Quenched free energy of a disordered Widom–Rowlinson chain

Two species share an infinite chain, one particle to a site, and unlike ones may not be neighbours. A step adds a site, with weight u or v for a particle of the first or second species, or w if it is empty. Steps are independently of type A with (u, w) = (4, 1) or B with (u, w) = (3, 3), with probabilities 3/4 and 1/4, and v = 1 throughout. Bound γ = lim ⟨ln Z⟩/N = −βf per step.

Bounds are rounded outwards (lower ones down, upper ones up), as are the least and greatest ratios below. Gaps come from the printed numbers.

The state is the last site: empty, first or second species. From the old state (row) to the new (column), the transfer matrices are A = [1 4 1; 1 4 0; 1 0 1] and B = [3 3 1; 3 3 0; 3 0 1].

By Jensen, averaging Z itself bounds γ from above: (3/4)A + (1/4)B = [6 15 4; 6 15 0; 6 0 4]/4 has the characteristic polynomial 8λ³ − 50λ² + 30λ + 45 and top eigenvalue 5.3532, so γ ≤ 1.6777. Multiplying each type's matrix by some c > 0 only adds ⟨ln c⟩ to γ, but can improve this annealed bound (Morita). Annealing shifts the types' frequencies to 0.707 and 0.293, and c = (5, 4) counters that. It gives [27 72 19; 27 72 0; 27 0 19]/4, with eigenvalue 25.1979, and subtracting (3/4) ln 5 + (1/4) ln 4 leaves γ ≤ 1.6732. Such weights on runs of 2, 3 and 4 steps give 1.6731044, 1.6731004 and 1.6731003. From below, ln Z is convex in the entries' logarithms, so each entry may be replaced by its geometric mean: [1.3161 3.7224 1; 1.3161 3.7224 0; 1.3161 0 1] has eigenvalue 5.1258, and γ ≥ 1.6342.

End the product of matrices with the column e = (3, 3, 1), which doesn't change γ. A step M after the k steps W multiplies Z by a weighted mean of the ratios of WMe's components to We's, whatever came earlier. So the mean logarithms of the least and greatest ratio bound γ.
k = 0: Ae = (16, 15, 4): 4 to 16/3; Be = (19, 18, 10): 6 to 10. So (3/4) ln 4 + (1/4) ln 6 ≤ γ ≤ (3/4) ln(16/3) + (1/4) ln 10, or 1.487 ≤ γ ≤ 1.832.
k = 1: AAe = (80, 76, 20): 5 to 76/15; ABe = (101, 91, 29): 91/15 to 29/4; BAe = (97, 93, 52): 97/19 to 26/5; BBe = (121, 111, 67): 37/6 to 67/10. So (9/16) ln 5 + (3/16) ln(91/15) + (3/16) ln(97/19) + (1/16) ln(37/6) ≤ γ ≤ (9/16) ln(76/15) + (3/16) ln(29/4) + (3/16) ln(26/5) + (1/16) ln(67/10), or 1.662 ≤ γ ≤ 1.713.
k = 2: AAAe = (404, 384, 100): 5 to 96/19; AABe = (494, 465, 130): 465/76 to 13/2; ABAe = (521, 469, 149): 149/29 to 521/101; ABBe = (632, 565, 188): 565/91 to 188/29; BAAe = (488, 468, 260): 5 to 156/31; BABe = (605, 576, 332): 192/31 to 83/13; BBAe = (622, 570, 343): 343/67 to 622/121; BBBe = (763, 696, 430): 232/37 to 430/67. So 1.666 ≤ γ ≤ 1.685.
k = 3: AAAAe = (2040, 1940, 504): 126/25 to 485/96; AAABe = (2484, 2354, 624): 6.130 to 156/25; AABAe = (2546, 2397, 670): 67/13 to 799/155; AABBe = (3080, 2892, 820): 964/155 to 82/13; ABAAe = (2620, 2360, 748): 748/149 to 5.032; ABABe = (3241, 2909, 937): 6.202 to 937/149; ABBAe = (3245, 2902, 965): 965/188 to 5.137; ABBBe = (3977, 3547, 1193): 6.277 to 6.346; BAAAe = (2464, 2364, 1312): 328/65 to 197/39; BAABe = (3007, 2877, 1612): 959/156 to 31/5; BABAe = (3119, 2970, 1712): 5.155 to 428/83; BABBe = (3779, 3591, 2084): 399/64 to 521/83; BBAAe = (3128, 2868, 1724): 5.026 to 478/95; BBABe = (3875, 3543, 2147): 6.215 to 6.260; BBBAe = (3919, 3576, 2209): 5.136 to 149/29; BBBBe = (4807, 4377, 2719): 6.288 to 6.324. The unrounded ratios give 1.6717 ≤ γ ≤ 1.6765.

Gaps are relative to the plain annealed bound's excess over the last row's midpoint, 0.0046.
k | sequences | γ ≥ | γ ≤ | gap | time
3 | 16 | 1.6717 | 1.6765 | 104% | <0.01 s
4 | 32 | 1.6726 | 1.6741 | 33% | <0.01 s
5 | 64 | 1.67298 | 1.67338 | 8.7% | <0.01 s
6 | 128 | 1.67306 | 1.67318 | 2.6% | <0.01 s
7 | 256 | 1.673090 | 1.673123 | 0.72% | <0.01 s
8 | 512 | 1.6730973 | 1.6731068 | 0.21% | <0.01 s
10 | 2,048 | 1.67310003 | 1.67310081 | 0.017% | 0.01 s

The periodic chain AABA = [170 648 92; 159 612 84; 46 168 28] grows at 1.6725 per step, below γ. Long pure stretches, with eigenvalues 5.0514 and 6.2965, give 1.6747, above γ.